An image state above a polarizable sheet

A sheet with screening length r₀ = 100 gives v = 0.25/z − 0.25∫₀^∞ e^(−t) dt/(z + 50t). In atomic units H = −½ d²/dz² + V on the continuum z > 0, with a hard wall at 0 and V = −v. Enclose E, the lowest level.

Bounds are rounded outwards (lower ones down, upper ones up), and coefficients so as to raise the parabola. Gaps and percentages come from the printed numbers.

Near 0, v ≈ 0.25/z − 0.005 ln(28.07/z), and far out v ≈ 12.5/z² − 1250/z³. Since V ≥ −0.25/z, the Coulomb level with no nodes, n = 1, gives E ≥ −0.25²/(2·1²) = −1/32. V is concave in z², so it lies below the parabola −0.02827 + 0.0001075z² that touches at z = 10. Its frequency is ω = √0.000215, so E ≤ −0.02827 + 1.5ω ≤ −0.00627.

The positive function ψ = z (z + 9.4)^(−0.4042) exp(−0.207z) has
  Hψ/ψ = V − 0.0214245 + 0.25/z − 0.1266694/(z + 9.4) − 0.28378882/(z + 9.4)².
Interval arithmetic shows that this exceeds −0.0216 everywhere, so by Barta's theorem E does too.
Some values, each from the unrounded v:
z | z·v | V | parabola | Hψ/ψ
0.2 | 0.245 | −1.23 | −0.0283 | −0.0129
0.6 | 0.238 | −0.397 | −0.0282 | −0.0174
2 | 0.222 | −0.111 | −0.0278 | −0.0208
3 | 0.213 | −0.0711 | −0.0273 | −0.0213
5 | 0.200 | −0.0399 | −0.0256 | −0.0215
6 | 0.194 | −0.0323 | −0.0244 | −0.0215
10 | 0.175 | −0.0175 | −0.0175 | −0.0212
20 | 0.145 | −0.00726 | 0.0147 | −0.0208
30 | 0.126 | −0.00419 | 0.0685 | −0.0207

Temple's E ≥ ⟨H⟩ − variance/(ρ − ⟨H⟩) needs a floor ρ under all but one level. Counting nodes in a staircase below V gives ρ = −0.0031. The trial φ = z exp(−0.25z) has Hφ = z (−0.03125)exp(−0.25z) + (V + 0.25/z)φ, so ⟨H⟩ ≈ 0.031250 − 0.052338 = −0.021088, the first term being kinetic, with variance 6.49e-6. Subtracting 6.49e-6/0.0180 gives E ≥ −0.02145.

Lehmann's and Ritz's bounds from z (1 + (α − 0.25)z)exp(−αz), with a geometric sequence of α chosen afresh in each row. The moments (uncertified) are Ritz's, and the variance is that of the mixture with the highest Temple bound. Gaps are relative to the binding at the best upper bound.
functions | first α | ratio | ⟨z⟩ | ⟨v⟩ | variance | lower | upper | gap/binding | seconds, given the α
1 | 0.25 | – | 6.00 | 0.0523 | 6.5e-6 | −0.02145 | −0.02108 | 0.017 | 0.01
2 | 0.24 | 1.3 | 6.48 | 0.0485 | 2.4e-7 | −0.021241 | −0.021227 | 6.6e-4 | 0.1
3 | 0.17 | 1.5 | 6.50 | 0.0485 | 1.2e-7 | −0.0212340 | −0.0212282 | 2.7e-4 | 0.02
5 | 0.2 | 1.3 | 6.50 | 0.0484 | 1.9e-8 | −0.02122985 | −0.02122899 | 4.1e-5 | 0.02
8 | 0.2 | 1.3 | 6.50 | 0.0484 | 2.6e-9 | −0.021229066 | −0.021229003 | 3.0e-6 | 0.03
12 | 0.2 | 1.3 | 6.50 | 0.0484 | 2.7e-10 | −0.0212290080 | −0.0212290048 | 1.5e-7 | 0.04

So −0.0212290080 ≤ E ≤ −0.0212290048. Half of the variance comes from z < 2.3 with one function, and from z < 29 with 12. Relative to the binding energy, the earlier lower bounds fall short of the best upper one by 47% (Coulomb) and 1.7% (Barta). The state is bound by about 578 meV, 0.34 nm above the wall on average.

Varying r₀:
r₀ | parabola | lower | upper
35 | −0.00223 | −0.013713 | −0.013711
70 | −0.0049 | −0.018940 | −0.018939
100 | −0.00627 | −0.021230 | −0.021229
140 | −0.00754 | −0.023100 | −0.023099
280 | −0.00967 | −0.026095 | −0.026094